A parabolic quantum dot with Rashba coupling in a magnetic field

An electron in the continuum plane has H = ½π² + 18r² + 1.5(σ_xπ_y − σ_yπ_x) − 0.25σ_z, with π = p + 1.75(−y, x) for a field B = 3.5, Pauli matrices σ and ħ = m = e = 1. Enclose E, the lowest level with J = L_z + σ_z/2 = −1/2.

Bounds, including intermediate ones, are rounded outwards (lower ones down, upper ones up). Relative gaps and percentages come from the printed numbers.

The Fock–Darwin frequencies are Ω = √(36 + 3.0625) = 6.25 and Ω ± B/2 = 8 and 4.5. With n₊ and n₋ circular quanta, L_z = n₊ − n₋ and the energy is 6.25 + 8n₊ + 4.5n₋ − 0.25σ_z. The coupling raises n₊ while turning ↑ to ↓, with the squared element (1.5·8)²(n₊ + 1)/6.25 = 23.04(n₊ + 1), and raises n₋ while turning ↓ to ↑, with 7.29(n₋ + 1). The sector is a chain with energies aᵢ and bonds bᵢ from i to i + 1:
i | n₊, n₋, spin | aᵢ | bᵢ²
0 | 0, 0, ↓ | 6.5 | 7.29
1 | 0, 1, ↑ | 10.5 | 23.04
2 | 1, 1, ↓ | 19 | 14.58
3 | 1, 2, ↑ | 23 | 46.08
4 | 2, 2, ↓ | 31.5 | 21.87
5 | 2, 3, ↑ | 35.5 | 69.12
6 | 3, 3, ↓ | 44 | 29.16
7 | 3, 4, ↑ | 48 | 92.16

Read as a gauge field, the coupling costs 2.25, and the diamagnetic inequality gives H ≥ 6 − 2.25 − 0.25 = 3.5. Completing a square on each mode instead leaves 6.25 − 0.25 − 2.88 for ↑ and 6.25 + 0.25 − 1.62 for ↓, so H ≥ 3.12.

Cutting the chain gives upper bounds. For lower bounds, Cauchy–Schwarz trades each bond b of the tail for shifts −w and −b²/w of its two sites. If the tail then stays above ε, there are at most as many levels below ε as negative pivots dᵢ = aᵢ − ε − bᵢ²/dᵢ₊₁.

Keep 3 sites, with w alternating between 0.89 and 1.9 from b₂ on. Site 3 becomes 23 − 1.9 − 14.58/0.89 ≥ 4.717, and site 4 becomes 31.5 − 0.89 − 46.08/1.9 ≥ 6.357. Every two sites these rise by 4.3 and 0.37. At ε = 4.709:
  d₂ = 14.291 − 0.89 ≈ 13.401
  d₁ = 5.791 − 23.04/13.401 ≈ 4.071725
  d₀ = 1.791 − 7.29/4.071725 ≈ 0.00060
With no negative pivots, E ≥ 4.709. The plain cut at ε = 4.741 has
  d₂ = 14.259
  d₁ = 5.759 − 23.04/14.259 ≈ 4.14318
  d₀ = 1.759 − 7.29/4.14318 ≈ −0.00052
With one negative pivot, E ≤ 4.741.

Keep 6 sites, with w alternating between 1.9 and 0.71 from b₅ on. Site 6 becomes 44 − 0.71 − 69.12/1.9 ≥ 6.9110526, and site 7 becomes 48 − 1.9 − 29.16/0.71 ≥ 5.0295774. Every two sites these rise by 0.37 and 2.2. At ε = 4.7096845:
  d₅ = 30.7903155 − 1.9 ≈ 28.8903155
  d₄ = 26.7903155 − 21.87/28.8903155 ≈ 26.03331442
  d₃ = 18.2903155 − 46.08/26.03331442 ≈ 16.520275802
  d₂ = 14.2903155 − 14.58/16.520275802 ≈ 13.4077636483
  d₁ = 5.7903155 − 23.04/13.4077636483 ≈ 4.0719081202
  d₀ = 1.7903155 − 7.29/4.0719081202 ≈ 0.000000055
With no negative pivots, E ≥ 4.7096845. The plain cut at ε = 4.7096910 has
  d₅ = 30.790309
  d₄ = 26.790309 − 21.87/30.7903 ≈ 26.08002
  d₃ = 18.290309 − 46.08/26.08002 ≈ 16.523439
  d₂ = 14.290309 − 14.58/16.523439 ≈ 13.4079261
  d₁ = 5.790309 − 23.04/13.4079261 ≈ 4.07192244
  d₀ = 1.790309 − 7.29/4.07192244 ≈ −0.00000015
With one negative pivot, E ≤ 4.7096910.

In exact arithmetic, with gaps relative to the oscillator energy 6.25:
sites | first w | lower | upper | relative gap | seconds
1 | 1.9 | 4.5 | 6.6 | 0.34 | 0.03
2 | 1.9 | 4.65 | 5.14 | 0.078 | 0.04
3 | 0.89 | 4.709 | 4.741 | 0.0051 | 0.04
4 | 1.9 | 4.7094 | 4.7129 | 5.6e-4 | 0.04
5 | 0.76 | 4.70968 | 4.70979 | 1.8e-5 | 0.04
6 | 1.9 | 4.7096845 | 4.7096910 | 1.0e-6 | 0.04
8 | 1.9 | 4.7096849236 | 4.7096849288 | 8.3e-10 | 0.04

The eigenstate's weights on sites 0 to 5 are about 0.6670, 0.2932, 0.0376, 0.0020, 1.4e-4 and 3.5e-6 (uncertified). The unrounded weights of all sites give ⟨σ_z⟩ ≈ −0.409. Second-order perturbation theory from site 0 gives 6.5 − 7.29/4 ≈ 4.6775, which is below the best lower bound by 0.51% of 6.25.

The lowest level at six values of J:
J | without the coupling | lower | upper
3/2 | 14 | 10.11152 | 10.11153
1/2 | 6 | 3.73866 | 3.73867
−1/2 | 6.5 | 4.70968 | 4.70969
−3/2 | 11 | 8.18444 | 8.18445
−5/2 | 15.5 | 11.87778 | 11.87779
−7/2 | 20 | 15.68955 | 15.68956
Of these, J = 1/2 is the lowest. Any other J has n₊ ≥ 2 or n₋ ≥ 4, so its quanta carry at least 16. Completing squares with a share 0.4 of that energy absorbs the coupling, and leaves at least 6.25 + 0.6·16 + min(−0.25 − 2.88/0.4, 0.25 − 1.62/0.4) ≥ 8.400, so J = 1/2 is the ground state.